A lower bound worked in full for nitrosyl chloride (ClNO) with N–Cl at 3.3 Å, (4e, 4o)

The model geometry is Cs, with these bond lengths in Å: N–Cl 1.96; N–O 1.13. Angle: O–N–Cl 114°. From there N–Cl is set to 3.3 Å, the pieces moving rigidly. H is the Coulomb Hamiltonian of 4 electrons in the 4 natural orbitals of a ¹A′ CASSCF/cc-pVDZ solution, with 14 inner orbitals (12 a′, 2 a″) kept full.

Orbitals (Cs labels; main atomic weights):
1 (a′): in-plane π(N–O); O 2p 66%, N 2p 32%
2 (a″): π(N–O); O 2p 63%, N 2p 36%
3 (a″): π*(N–O); N 2p 61%, O 2p 34%
4 (a′): in-plane π*(N–O); N 2p 56%, O 2p 30%

With E_pq = Σ_σ a†_pσ a_qσ, and leaving out the constant energy of the nuclei and inner orbitals, H = Σ h_pq E_pq + ½ Σ (pq|rs)(E_pq E_rs − δ_qr E_ps). The integrals below, rounded to whole millihartrees (mEh), define this finite model, whose lower bounds say nothing about the continuum. Those not related to them by permutation symmetry are zero.
h₁₁ = −2715, h₂₂ = −2703, h₃₃ = −2233, h₄₄ = −2117, h₁₄ = 263, h₂₃ = −255
(11|11) = 652, (22|22) = 642, (33|33) = 687, (44|44) = 620, (11|22) = 595, (11|33) = 592, (11|44) = 604, (22|33) = 638, (22|44) = 560, (33|44) = 599
(12|12) = 26, (13|13) = 20, (14|14) = 194, (23|23) = 210, (24|24) = 18, (34|34) = 26
(11|14) = −101, (11|23) = 84, (12|13) = 7, (12|24) = −6, (12|34) = −22, (13|24) = −19, (14|22) = −77, (14|23) = −165, (14|33) = −27, (14|44) = −22, (22|23) = 84, (23|33) = 19, (23|44) = 15, (24|34) = −1

Enclose its lowest singlet energy E by a trial state and a certificate short enough to check.

Energy bounds are rounded outwards (lower ones down, upper ones up), and floors on eigenvalues and the certificate's constant are rounded down. Gaps come from the printed energies.

The determinant Φ with occupations |2200⟩ has E₀ = 2h₁₁ + 2h₂₂ + (11|11) + (22|22) + 4(11|22) − 2(12|12) = −7214. These orthogonal functions have its spin:
E₃₂E₄₁Φ, with squared norm 4 and coupling to Φ −2(13|24) + 4(14|23) = −622
E₃₂²Φ/2, with coupling to Φ (23|23) = 210, lies −2h₂₂ + 2h₃₃ − (22|22) + (33|33) − 4(11|22) + 4(11|33) + 2(12|12) − 2(13|13) = 985 above it
E₄₁²Φ/2, with coupling to Φ (14|14) = 194
E₃₁²E₄₂²Φ/4, with coupling to Φ 0
On Φ and these, H − E₀ has the lower triangle [0; −622, 5572; 210, −616, 985; 194, −616, 0, 1040; 0, −622, 194, 210, 2165]. The coefficients 1, 0.08, −0.16, −0.14, 0.05 give E ≤ −7214 − 115.8187/1.0733 ≤ −7321.90. Full CI, which is numerically exact, gives E ≤ −7326.665, so the correlation energy E₀ − E is 112.665 mEh.

On 4 electrons, H is a sum over pairs of K = (h + h′)/3 + v, where h and h′ act on the pair's two electrons and v is their repulsion. A singlet has on average 3 singlet and 3 triplet pairs. Each costs at least K's lowest eigenvalue for its spin (the D condition). The normalized pair 11 has 2×(−2715)/3 + 652 = −1158.0, and 12 has (−2715 − 2703)/3 + 595 ± 26. Here are K's blocks, as rounded lower triangles, each with a floor on its eigenvalues that was proved by exact elimination.
Singlet 11, 14, 22, 23, 33, 44: [−1158.0; −18.9, −812.7; 26.0, −8.5, −1160.0; 9.9, −41.0, −1.4, −797.3; 20.0, 0, 210.0, −93.3, −801.7; 194.0, 92.9, 18.0, −1.4, 26.0, −791.3] ≥ −1266.2
Singlet 12, 13, 24, 34: [−1185.0; 6.0, −1037.3; 4.7, −187.0, −1028.7; −184.0, 60.7, −71.0, −825.0] ≥ −1266.2
Triplet 12, 13, 24, 34: [−1237.0; −8.0, −1077.3; −16.7, 143.0, −1064.7; 146.0, −60.7, −69.0, −877.0] ≥ −1289.6
Triplet 14, 23: [−1200.7; −3.0, −1217.3] ≥ −1217.9
So E ≥ −3×1266.2 − 3×1289.6 = −7667.4, a gap of 302% of the correlation energy.

Holes give the Q condition. The full shell has the Fock elements F₁₁ = −2715 + 652 + 2×595 − 26 + 2×592 − 20 + 2×604 − 194 = 1279, F₂₂ = −2703 + 642 + 2×595 − 26 + 2×638 − 210 + 2×560 − 18 = 1271, F₃₃ = −2233 + 687 + 2×592 − 20 + 2×638 − 210 + 2×599 − 26 = 1856, F₄₄ = −2117 + 620 + 2×604 − 194 + 2×560 − 18 + 2×599 − 26 = 1791, F₁₄ = −62 and F₂₃ = 40, and the energy tr(h + F) = −3571. Its 4 holes have −F for h and the same repulsion, and form 3 singlet and 3 triplet pairs.
Singlet 11, 14, 22, 23, 33, 44: [−200.7; −113.6, −225.3; 26.0, −8.5, −205.3; 9.9, −41.0, 99.9, −194.3; 20.0, 0, 210.0, 8.0, −550.3; 194.0, −1.9, 18.0, −1.4, 26.0, −574.0] ≥ −668.7
Singlet 12, 13, 24, 34: [−229.0; 77.7, −433.0; −62.3, −187.0, −442.7; −184.0, −6.3, 0.7, −590.7] ≥ −670.7
Triplet 12, 13, 24, 34: [−281.0; 63.7, −473.0; 50.3, 143.0, −478.7; 146.0, 6.3, 2.7, −642.7] ≥ −695.6
Triplet 14, 23: [−613.3; −3.0, −614.3] ≥ −616.9
So E ≥ −3571 − 3×670.7 − 3×695.6 = −7669.9, a gap of 305%.

Subtracting squares first does better. Let γ_pq = ⟨E_pq⟩ and Γ_pq,rs = Σ_στ ⟨a†_pσ a†_qτ a_sτ a_rσ⟩ = Γ_qp,sr = Γ_rs,pq in a real state, so that ⟨H⟩ = Σ h_pq γ_pq + ½ Σ (pr|qs) Γ_pq,rs. ‖B‖² is ⟨B†B⟩ summed over any spin components, P†_pq = a†_p↑a†_q↓ + a†_q↑a†_p↓ (one term if p = q), and σ_pq = a†_p σ a_q with Pauli's matrices.
s₁ = ‖E₂₃ − 0.56E₁₄ + 0.29E₃₂ − 0.27E₄₁‖² = 0.0729γ₁₁ + 0.0841γ₂₂ + γ₃₃ + 0.3136γ₄₄ + 0.3865Γ₁₄,₄₁ + 1.0841Γ₂₃,₃₂ + 0.3024Γ₁₁,₄₄ − 0.8648Γ₁₂,₄₃ − 1.2766Γ₁₃,₄₂ + 0.58Γ₂₂,₃₃
s₂ = ‖P†₁₁ − 0.56P†₁₄ + 0.46P†₂₂ + 0.16P†₃₃‖² = 1.8644 − 1.3136γ₁₁ − 0.2116γ₂₂ − 0.0256γ₃₃ − 0.3136γ₄₄ + 1.12γ₁₄ + 0.5Γ₁₁,₁₁ + 0.3136Γ₁₄,₁₄ + 0.3136Γ₁₄,₄₁ + 0.1058Γ₂₂,₂₂ + 0.0128Γ₃₃,₃₃ − 1.12Γ₁₁,₁₄ + 0.46Γ₁₁,₂₂ + 0.16Γ₁₁,₃₃ − 0.5152Γ₁₄,₂₂ − 0.1792Γ₁₄,₃₃ + 0.0736Γ₂₂,₃₃
s₃ = ‖σ₁₄ − 0.44σ₂₃ − 0.19σ₄₁ + 0.13σ₃₂‖² = 0.1083γ₁₁ + 0.0507γ₂₂ + 0.5808γ₃₃ + 3γ₄₄ − 2.0722Γ₁₄,₁₄ − 1.0361Γ₁₄,₄₁ − 0.421Γ₂₃,₂₃ − 0.2105Γ₂₃,₃₂ + 1.14Γ₁₁,₄₄ − 0.8544Γ₁₂,₃₄ − 0.4272Γ₁₂,₄₃ + 1.8588Γ₁₃,₂₄ + 0.9294Γ₁₃,₄₂ + 0.3432Γ₂₂,₃₃
s₄ = ‖P†₂₂ + 0.17P†₃₃ + 0.15P†₂₃‖² = 1.0739 − 1.0225γ₂₂ − 0.0514γ₃₃ − 0.351γ₂₃ + 0.5Γ₂₂,₂₂ + 0.0225Γ₂₃,₂₃ + 0.0225Γ₂₃,₃₂ + 0.01445Γ₃₃,₃₃ + 0.3Γ₂₂,₂₃ + 0.17Γ₂₂,₃₃ + 0.051Γ₂₃,₃₃
s₅ = ‖E₂₁ − 0.95E₃₄ − 0.41E₂₄ + 0.39E₁₃‖² = γ₁₁ + 0.1521γ₃₃ + 1.0706γ₄₄ − 0.82γ₁₄ + Γ₁₂,₂₁ + 0.1521Γ₁₃,₃₁ + 0.1681Γ₂₄,₄₂ + 0.9025Γ₃₄,₄₃ + 0.78Γ₁₁,₂₃ − 0.82Γ₁₂,₂₄ − 1.9Γ₁₃,₂₄ − 0.3198Γ₁₄,₃₂ − 0.741Γ₁₄,₃₃ + 0.779Γ₂₄,₄₃
s₆ = ‖E₁₄ + 0.34E₃₃ − 0.18E₃₂ + 0.17E₄₁‖² = 0.0289γ₁₁ + 0.0324γ₂₂ + 0.1156γ₃₃ + γ₄₄ − 0.1224γ₂₃ + 1.0289Γ₁₄,₄₁ + 0.0324Γ₂₃,₃₂ + 0.1156Γ₃₃,₃₃ + 0.34Γ₁₁,₄₄ − 0.36Γ₁₂,₄₃ − 0.0612Γ₁₃,₄₂ + 0.7956Γ₁₃,₄₃ − 0.1224Γ₂₃,₃₃
s₇ = ‖E₂₄ − 0.78E₁₃ + 0.52E₂₁ − 0.21E₃₄‖² = 0.2704γ₁₁ + 0.6084γ₃₃ + 1.0441γ₄₄ + 1.04γ₁₄ + 0.2704Γ₁₂,₂₁ + 0.6084Γ₁₃,₃₁ + Γ₂₄,₄₂ + 0.0441Γ₃₄,₄₃ − 0.8112Γ₁₁,₂₃ + 1.04Γ₁₂,₂₄ − 0.2184Γ₁₃,₂₄ − 1.56Γ₁₄,₃₂ + 0.3276Γ₁₄,₃₃ − 0.42Γ₂₄,₄₃

In ⟨H⟩ − 269.3s₁ − 48s₂ − 29.4s₃ − 87.8s₄ − 41s₅ − 168.6s₆ − 17s₇, these coefficients change:
constant: −1.8644×48 − 1.0739×87.8 ≥ −183.78
γ₁₁: −2715 − 0.0729×269.3 + 1.3136×48 − 0.1083×29.4 − 41 − 0.0289×168.6 − 0.2704×17 ≈ −2725.23
γ₂₂: −2703 − 0.0841×269.3 + 0.2116×48 − 0.0507×29.4 + 1.0225×87.8 − 0.0324×168.6 ≈ −2632.67
γ₃₃: −2233 − 269.3 + 0.0256×48 − 0.5808×29.4 + 0.0514×87.8 − 0.1521×41 − 0.1156×168.6 − 0.6084×17 ≈ −2549.7
γ₄₄: −2117 − 0.3136×269.3 + 0.3136×48 − 3×29.4 − 1.0706×41 − 168.6 − 1.0441×17 ≈ −2504.84
γ₁₄: 526 − 1.12×48 + 0.82×41 − 1.04×17 = 488.18
γ₂₃: −510 + 0.351×87.8 + 0.1224×168.6 ≈ −458.55
Γ₁₁,₁₁: 326 − 0.5×48 = 302
Γ₁₂,₂₁: 26 − 41 − 0.2704×17 ≈ −19.6
Γ₁₃,₃₁: 20 − 0.1521×41 − 0.6084×17 ≈ 3.42
Γ₁₄,₁₄: 604 − 0.3136×48 + 2.0722×29.4 ≈ 649.87
Γ₁₄,₄₁: 194 − 0.3865×269.3 − 0.3136×48 + 1.0361×29.4 − 1.0289×168.6 ≈ −68.15
Γ₂₂,₂₂: 321 − 0.1058×48 − 0.5×87.8 ≈ 272.02
Γ₂₃,₂₃: 638 + 0.421×29.4 − 0.0225×87.8 ≈ 648.4
Γ₂₃,₃₂: 210 − 1.0841×269.3 + 0.2105×29.4 − 0.0225×87.8 − 0.0324×168.6 ≈ −83.2
Γ₂₄,₄₂: 18 − 0.1681×41 − 17 ≈ −5.89
Γ₃₃,₃₃: 343.5 − 0.0128×48 − 0.01445×87.8 − 0.1156×168.6 ≈ 322.13
Γ₃₄,₄₃: 26 − 0.9025×41 − 0.0441×17 ≈ −11.75
Γ₁₁,₁₄: −202 + 1.12×48 = −148.24
Γ₁₁,₂₂: 26 − 0.46×48 = 3.92
Γ₁₁,₂₃: 14 − 0.78×41 + 0.8112×17 ≈ −4.19
Γ₁₁,₃₃: 20 − 0.16×48 = 12.32
Γ₁₁,₄₄: 194 − 0.3024×269.3 − 1.14×29.4 − 0.34×168.6 ≈ 21.72
Γ₁₂,₂₄: −12 + 0.82×41 − 1.04×17 = 3.94
Γ₁₂,₃₄: −38 + 0.8544×29.4 ≈ −12.88
Γ₁₂,₄₃: −330 + 0.8648×269.3 + 0.4272×29.4 + 0.36×168.6 ≈ −23.85
Γ₁₃,₂₄: −44 − 1.8588×29.4 + 1.9×41 + 0.2184×17 ≈ −17.04
Γ₁₃,₄₂: −330 + 1.2766×269.3 − 0.9294×29.4 + 0.0612×168.6 ≈ −3.22
Γ₁₃,₄₃: −54 − 0.7956×168.6 ≈ −188.14
Γ₁₄,₂₂: −12 + 0.5152×48 ≈ 12.73
Γ₁₄,₃₂: −38 + 0.3198×41 + 1.56×17 ≈ 1.63
Γ₁₄,₃₃: 0.1792×48 + 0.741×41 − 0.3276×17 ≈ 33.41
Γ₂₂,₂₃: 168 − 0.3×87.8 = 141.66
Γ₂₂,₃₃: 210 − 0.58×269.3 − 0.0736×48 − 0.3432×29.4 − 0.17×87.8 ≈ 25.26
Γ₂₃,₃₃: 38 − 0.051×87.8 + 0.1224×168.6 ≈ 54.16
Γ₂₄,₄₃: −2 − 0.779×41 + 0.42×17 ≈ −26.8
Sharing each, unrounded, among its equal moments gives new integrals, and a new K.
Singlet 11, 14, 22, 23, 33, 44: [−1212.82; 10.24, −1161.64; 3.92, 9.00, −1211.07; −2.96, −21.18, −7.91, −1162.25; 12.32, 23.63, 25.26, −69.78, −1055.55; 21.72, 83.95, 18.00, −1.41, 26.00, −1049.90] ≥ −1216.58
Singlet 12, 13, 24, 34: [−1210.56; 14.58, −1162.89; 6.33, −10.13, −1158.40; −18.37, −12.71, −74.82, −1097.60] ≥ −1216.59
Triplet 12, 13, 24, 34: [−1171.37; 0.58, −1169.73; −2.39, −6.91, −1146.61; 5.49, 12.71, −48.02, −1074.10] ≥ −1171.75
Triplet 14, 23: [−1025.34; −22.82, −995.86] ≥ −1037.77
So E ≥ −183.78 − 3×1216.59 − 3×1171.75 = −7348.80, a gap of 20%, and with the short trial state −7348.80 ≤ E ≤ −7321.90.

What each square buys, with the weights optimized afresh each time:
square | E ≥ with those up to it | E ≥ with all but it
s₁ | −7438.1 | −7646
s₂ | −7427.7 | −7398.3
s₃ | −7411.5 | −7385.5
s₄ | −7408.7 | −7395.0
s₅ | −7399.9 | −7402.9
s₆ | −7370.8 | −7399.9
s₇ | −7348.5 | −7370.8

A semidefinite program over all squares of aa, a†a† and a†a (DQG) certifies −7331.11 (a gap of 3.9%, in 0.02 s). Adding T1 and T2′, the sums of two squares of cubic operators whose three-electron terms cancel, gives −7328.091 (a gap of 1.3%, in 0.04 s).